Anticommutation bounds for Ising bonds with mixed axes on a 12-site fragment of the face-centred cubic lattice

With Pauli matrices X, Y, Z on 12 sites, H is the sum of
−2XᵢXⱼ on i–j = 1–6, 3–8, 5–6, 5–10, 7–8, 7–12
−ZᵢZⱼ on i–j = 1–5, 2–5, 2–6, 3–7, 6–7, 6–10, 7–11, 8–11, 8–12
−YᵢYⱼ on i–j = 1–2, 1–4, 4–6, 7–9, 9–12, 11–12
Bound its lowest eigenvalue E₀.

Bounds, including those on the stars' eigenvalues, are rounded outwards (lower ones down, upper ones up). Percentages come from the printed bounds.

The 21 terms alone give E₀ ≥ −6×2 − 15×1 = −27. If strings P anticommute in pairs, (Σ cP)² = Σ c². Split H into such groups, and add up their minima:
  −2X₁X₆ − Z₂Z₆ − Y₁Y₂ ≥ −√6
  −2X₃X₈ − Z₃Z₇ ≥ −√5
  −2X₅X₆ − Z₆Z₁₀ − Y₄Y₆ ≥ −√6
  −2X₅X₁₀ − Z₂Z₅ ≥ −√5
  −2X₇X₈ − Z₆Z₇ − Y₇Y₉ ≥ −√6
  −2X₇X₁₂ − Z₈Z₁₂ − Y₉Y₁₂ ≥ −√6
  −Z₁Z₅ − Y₁Y₄ ≥ −√2
  −Z₇Z₁₁ − Y₁₁Y₁₂ ≥ −√2
  −Z₈Z₁₁ ≥ −1
So E₀ ≥ −4×√6 − 2×√5 − 2×√2 − 1 ≥ −18.099.

Halving some terms between two groups does better:
  −X₁X₆ − Z₁Z₅ − Y₁Y₄ ≥ −√3
  −X₁X₆ − Z₂Z₆ − Y₁Y₂ ≥ −√3
  −2X₃X₈ − Z₈Z₁₁ ≥ −√5
  −2X₅X₆ − Z₆Z₁₀ − Y₄Y₆ ≥ −√6
  −2X₅X₁₀ − Z₂Z₅ ≥ −√5
  −X₇X₈ − Z₃Z₇ − 0.5Y₇Y₉ ≥ −1.5
  −X₇X₈ − Z₆Z₇ − 0.5Y₇Y₉ ≥ −1.5
  −X₇X₁₂ − Z₇Z₁₁ − Y₁₁Y₁₂ ≥ −√3
  −X₇X₁₂ − Z₈Z₁₂ − Y₉Y₁₂ ≥ −√3
So E₀ ≥ −4×√3 − 2×√5 − √6 − 2×1.5 ≥ −16.850.

Or split H into stars, each with half of each of one site's bonds. Their lowest eigenvalues are at least −1.501 for {1,12}, −1.119 for {2,3,10,11}, −1 for {4,9}, −2.237 for {5,8} and −2.55 for {6,7}, so E₀ ≥ −19.052.

From above, take a stabilizer state with X₃X₈ = X₅X₆ = X₅X₁₀ = X₇X₈ = X₇X₁₂ = Y₁Y₂ = Y₁Y₄ = +1. The other 14 terms average 0, as each anticommutes with one of these (X₁X₆ with Y₁Y₂, Z₁Z₅ with X₅X₆, Z₂Z₅ with X₅X₆, Z₂Z₆ with X₅X₆, Z₃Z₇ with X₃X₈, Z₆Z₇ with X₅X₆, Z₆Z₁₀ with X₅X₆, Z₇Z₁₁ with X₇X₈, …). So E₀ ≤ −5×2 − 2×1 = −12.

A Lanczos vector on 4096 states certifies E₀ ≤ −15.12603. Relative to that upper bound, the groups are 11% off, the stars 26% and the stabilizer state 21%. A moment bound minimizes ⟨H⟩ requiring only ⟨O†O⟩ ≥ 0, for O in the span of 1 and:
  the 36 single Paulis (50 moments after symmetry): no gain over −27
  the 21 terms, knowing only which anticommute (Lovász): E₀ ≥ −16.752, 11% off
  the terms, with their true products (98 moments): E₀ ≥ −16.752, 11% off
  + all strings on a site or bond (756 moments, 0.3 s): E₀ ≥ −15.546, 2.8% off
  + products of touching terms (1151 moments, 0.9 s): E₀ ≥ −15.187, 0.40% off
  + products of any two terms (2981 moments, 12 s): E₀ ≥ −15.137, 0.073% off

Uncertified means of each type of term:
term | Lovász | last relaxation | a ground state
XX | 0.731 | 0.779 | 0.785
ZZ | 0.537 | 0.290 | 0.280
YY | 0.523 | 0.531 | 0.531